Glauber dynamics of the hard-core gas on the triangular lattice with a site on every edge

Every site of the triangular lattice with a site on every edge (each corner site has 6 neighbours; each edge site has 2 neighbours) has a particle (●) or none (○). A configuration's weight has a factor 0 per bond with both ends occupied, 1/5 per particle on corner sites and 1/2 per particle on edge sites. At rate 1 each site is redrawn given the rest. Bound the generator's least nonzero decay rate Δ, for all large periodic systems whose sides are multiples of 6 cells.

All bounds and ranges are rounded outwards (lower limits down, upper ones up). The percentage width comes from the printed bounds.

Dobrushin's bound. A one-site difference between two coupled copies heals at rate 1. It spreads to a neighbour no faster than its influence, the total variation by which it changes that neighbour's law. So Δ ≥ 1 − Σ influence. Throughout, outside neighbours are treated as independent, even if shared or adjacent, which only adds cases. A site's law, as one neighbour (the partner) changes, with one row for each value of its odds:
other neighbours | odds ●:○ without the partner | P(●) if the partner is ●, ○ | influence
corner site:
●●●●● | 0:1 | 0, 0 | 0
○○○○○ | 1:5 | 0, 1/6 | 1/6
edge site:
● | 0:1 | 0, 0 | 0
○ | 1:2 | 0, 1/3 | 1/3
Here weighting corner and edge sites 17:7 multiplies each term by the neighbour's weight over the site's, and 1 − max((42/17)·1/3, (34/7)·1/6) gives Δ ≥ 3/17.

Pairs. Minus the generator is a sum H of projectors hₓ = 1 − (conditional average over site x), which commute unless adjacent, so H² ≥ H + Σ{h,h′} over bonds. Also {h,h′} ≥ −c(th + h′/t) for any t > 0, with c the two sites' maximal correlation given the rest. The largest distinct values:
their odds without each other | joint weights | c²
1:5, 1:2 | [[0,2], [5,10]] | 10²/(2·15·5·12) = 1/18
So c ≤ 0.2358. Then weighting corner and edge sites 7:4 multiplies each term by the neighbour's weight over the site's, and 1 − max((24/7)·0.2358, (7/2)·0.2358) gives Δ ≥ 0.1747.

Clusters. A semidefinite program shares the products in H² among the bonds and the connected sets of k sites, so that each set's Σb{h,h′} + Σah is ≥ 0 for every boundary. Then Δ ≥ 1 − Σa, summed over the sets that contain a site.
k | shapes | boundary cases | Δ ≥ (each a constant) | Δ ≥ (each a depends on the neighbours) | unknowns in the latter | seconds
2 | 1 | 3 | 0.183 | 0.183 | 2 | 0.01
3 | 2 | 11 | 0.322 | 0.322 | 10 | 0.02
4 | 2 | 18 | 0.424 | 0.424 | 16 | 0.05
5 | 4 | 40 | 0.494 | 0.494 | 35 | 0.2
Without the positive products of non-neighbours, k = 5 gives 0.246.

Upper bound. Δ ≤ ⟨H²⟩/⟨H⟩ for any test function. Take Σεₓuₓ, with u = 1, 0 on ●, ○ and ε alternating in sign, of size 4:1 on corner and edge sites. With dₓ = hₓuₓ, the ratio is 1 + 2Σ_bonds Re(ε*ε′)⟨dd′⟩/Σ_sites |ε|²⟨d²⟩. Each average lies between its extremes over all boundary conditions of a surrounding patch:
patch | ⟨d²⟩ corner | ⟨d²⟩ edge | ⟨dd′⟩ | Δ ≤
8 sites (0.02 s) | 0.014 to 0.104 | 0.171 to 0.219 | 0.0042 to 0.0327 | 0.914
10 sites (0.02 s) | 0.0143 to 0.0548 | 0.171 to 0.219 | 0.0042 to 0.0327 | 0.869
14 sites (0.04 s) | 0.0143 to 0.0196 | 0.185 to 0.215 | 0.0043 to 0.0231 | 0.785
20 sites (0.8 s) | 0.0143 to 0.0172 | 0.21 to 0.215 | 0.00452 to 0.00571 | 0.765
Per cell, the last is 1 + (−48·0.00452)/(16·0.0172 + 3·0.215). So 0.494 ≤ Δ ≤ 0.765, a width of 35% of the upper bound.